Error bounds on the valence population of Al in AlN⁻

AlN⁻ has a bond of 1.71 Å, with z pointing from Al to N. Ĥ is the Coulomb Hamiltonian of 9 electrons (12 more are frozen) in 8 orbitals: 5σ² 6σ² 2π⁴ 7σ¹ of Hartree–Fock (ROHF) in aug-cc-pVDZ, and the 3 virtual combinations closest to the STO-3G space. Its rounded integrals define a finite-basis problem, not the continuum one. Energies are in mEh, with totals counted from E(ROHF) = −296.272 Eh. The spin-averaged Fock levels are 5σ −720 (84% on N), 6σ −144 (94% on Al), 2π −123 (83% on N), 7σ 45 (88% on N), 3π 463 (83% on Al) and 8σ 793 (76% on Al). Percentages are uncertified weights of orbitals on atoms and, below, of vectors in excitations i → a of the ROHF determinant (only the largest are listed).

ψ is the lowest of 616 ²A₁ states (in C₂v), and A is the valence population of Al, the number of electrons in its atomic orbitals. Operators are projected on these states. Atomic orbitals are the valence STO-3G functions, projected on the active orbitals and Löwdin-orthogonalized. Enclose ⟨A⟩ in ψ from the means E, a and standard deviations σ, Δ of Ĥ, A in trial states φ: configuration interaction truncated by excitation rank. A sharp floor under the second level may be used. Bounds are rounded outwards. Widths are taken from the printed bounds; other table entries, intermediate steps and diagnostics use unrounded values.

As an exception, ratios quoted in the text come from the printed numbers. Bounds on sin θ are rounded up, and the worst-case cos θ down.

The one-electron matrix of A has the rounded eigenvalues 0 (×4), 1 (×4). Filling the unrounded ones from either end with 5 up spins and 4 down spins gives A₋ = 1 ≤ A ≤ A₊ = 8. Shell by shell, ROHF gives 2×0.1641 (5σ) + 2×0.9500 (6σ) + 4×0.1721 (2π) + 0.1284 (7σ) ≈ 3.045. The determinant's Δ² = 4×0.377² (2π → 3π) + 2×0.326² (5σ → 8σ) + 0.279² (7σ → 8σ) + 0.159² (6σ → 7σ) + 0.0948² (5σ → 7σ) ≈ 0.945², and its σ² = 255² is 32% 2π² → 3π², 16% 5σ 2π → 3π 8σ and 14% 2π 7σ → 3π 8σ. The second ²A₁ level (64% 6σ → 7σ), rounded down, is β = 43. A verified Cholesky factorization of Ĥ − β plus a rank-one term proves that only ψ lies below it (this step needs the whole matrix, and is not timed below).

Write ψ = φ cos θ + χ sin θ, with χ ⊥ φ. Any admixture of levels above β adds to the spread of φ's energy, so (Temple, Eckart) tan θ ≤ σ/(β − E), which for CISD is 110.7/(43 + 56.7): at worst, sin θ = 0.743 and cos θ = 0.6692. If B ⪰ 0 has mean b in φ, Cauchy–Schwarz gives ⟨B⟩ ≥ ⟨ψ|B|φ⟩²/b ≥ (b cos θ − Δ sin θ)²/b for a positive bracket (Weinhold). Here a = 3.164 and Δ = 0.8298. For B = A − 1 the bracket is 2.164×0.6692 − 0.8298×0.743 = 0.832, so ⟨A⟩ ≥ 1 + 0.832²/2.164 ≈ 1.31. For B = 8 − A the bracket is 4.836×0.6692 − 0.8298×0.743 = 2.620, so ⟨A⟩ ≤ 8 − 2.620²/4.836 ≈ 6.6.

The same steps for each trial state, with the milliseconds taken to find it, give:
φ | dimension | ms | E | σ | a | Δ | sin θ ≤ | lower | upper
ROHF | 1 | <0.1 | 0.0 | 255 | 3.045 | 0.945 | 0.987 | A₋ | A₊
CIS | 12 | 0.4 | −2.9 | 251 | 3.047 | 0.946 | 0.984 | A₋ | A₊
CISD | 79 | 0.5 | −56.7 | 111 | 3.164 | 0.830 | 0.743 | 1.31 | 6.58
CISDT | 258 | 4 | −61.3 | 58.4 | 3.140 | 0.798 | 0.489 | 2.02 | 4.95
CISDTQ | 478 | 13 | −63.0 | 24.4 | 3.148 | 0.792 | 0.225 | 2.70 | 3.74
CISDTQ5 | 588 | 25 | −63.2 | 5.76 | 3.148 | 0.790 | 0.0542 | 3.05 | 3.25
CISDTQ56 | 614 | 25 | −63.2 | 1.56 | 3.148 | 0.790 | 0.0148 | 3.124 | 3.173

The ROHF value, 3.04503, is first excluded by CISDTQ5, and CISDTQ56 proves that correlation in this space raises ⟨A⟩ by 0.078 to 0.128. The net charge on Al, 3 − ⟨A⟩, lies in [−0.173, −0.124]. The width at CISDTQ56 is 48% of 0.103, the distance from ROHF's 3.045 to the uncertified true 3.148.

Diagonalization (uncertified) gives E₀ = −63.21 and ⟨A⟩ = 3.1482, and locates the slack. For some of the trial states, the table compares the bound on sin θ that an exact E₀ would allow with the true value, and then shows what the error χ is made of and how much it changes ⟨A⟩:
φ | E − E₀ | Eckart's √((E − E₀)/(β − E₀)) | true sin θ | χ | unsigned cosine of χ and (A − a)φ | linear term, sin 2θ ⟨χ, Aφ⟩ | ⟨A⟩ − a
CISD | 6.5 | 0.25 | 0.092 | 40% triples | 0.13 | −0.020 | −0.016
CISDT | 1.9 | 0.14 | 0.043 | 60% quadruples | 0.10 | 0.0072 | 0.0080
CISDTQ | 0.21 | 0.045 | 0.010 | 81% 5-fold excitations | 0.013 | −0.00021 | −6.1×10⁻⁵
CISDTQ5 | 0.0090 | 0.0093 | 0.0016 | 90% 6-fold excitations | 0.026 | 6.8×10⁻⁵ | 7.4×10⁻⁵
CISDTQ56 | 0.00052 | 0.0023 | 0.00034 | 96% 7-fold excitations | 0.0026 | 1.4×10⁻⁶ | 1.7×10⁻⁶

At CISDT, the bound on sin θ is 11 times the truth: it allows for an error only 106 above E₀, while the root-mean-square excitation is 1350. For CISDT, (A − a)φ is 86% singles and χ mainly quadruples, and taking the two as parallel overstates the linear term 10-fold.

With CISDTQ56's sin θ ≤ 0.0148, other observables are bounded too:
observable | range | ROHF | a | Δ | lower | upper
mean square charge of Al, (n − 3)², where n counts the electrons in its valence atomic orbitals | [0, 25] | 0.896 | 0.646 | 0.938 | 0.618 | 0.680
quadrupole moment Θ_zz, ½Σq(3z² − r²) over all charges q, about the centre of nuclear charge (in ea₀²) | [−21.5, 21.7] | −5.99 | −4.87 | 6.16 | −5.06 | −4.68

Varying Al–N, with new orbitals, CISDTQ56 gives:
Al–N | β − E | σ | sin θ ≤ | range | a | Δ | lower | upper
1.50 Å | 105 | 1.53 | 0.0146 | [1, 8] | 3.239 | 0.837 | 3.214 | 3.265
1.71 Å | 106 | 1.56 | 0.0148 | [1, 8] | 3.148 | 0.790 | 3.124 | 3.173
2.00 Å | 112 | 1.12 | 0.00999 | [1, 8] | 3.042 | 0.723 | 3.027 | 3.058
2.30 Å | 117 | 0.597 | 0.00509 | [1, 8] | 2.961 | 0.661 | 2.954 | 2.969
2.70 Å | 107 | 0.294 | 0.00274 | [1, 8] | 2.9016 | 0.594 | 2.8983 | 2.9049

So ⟨A⟩ falls at each step from 1.50 Å to 2.70 Å.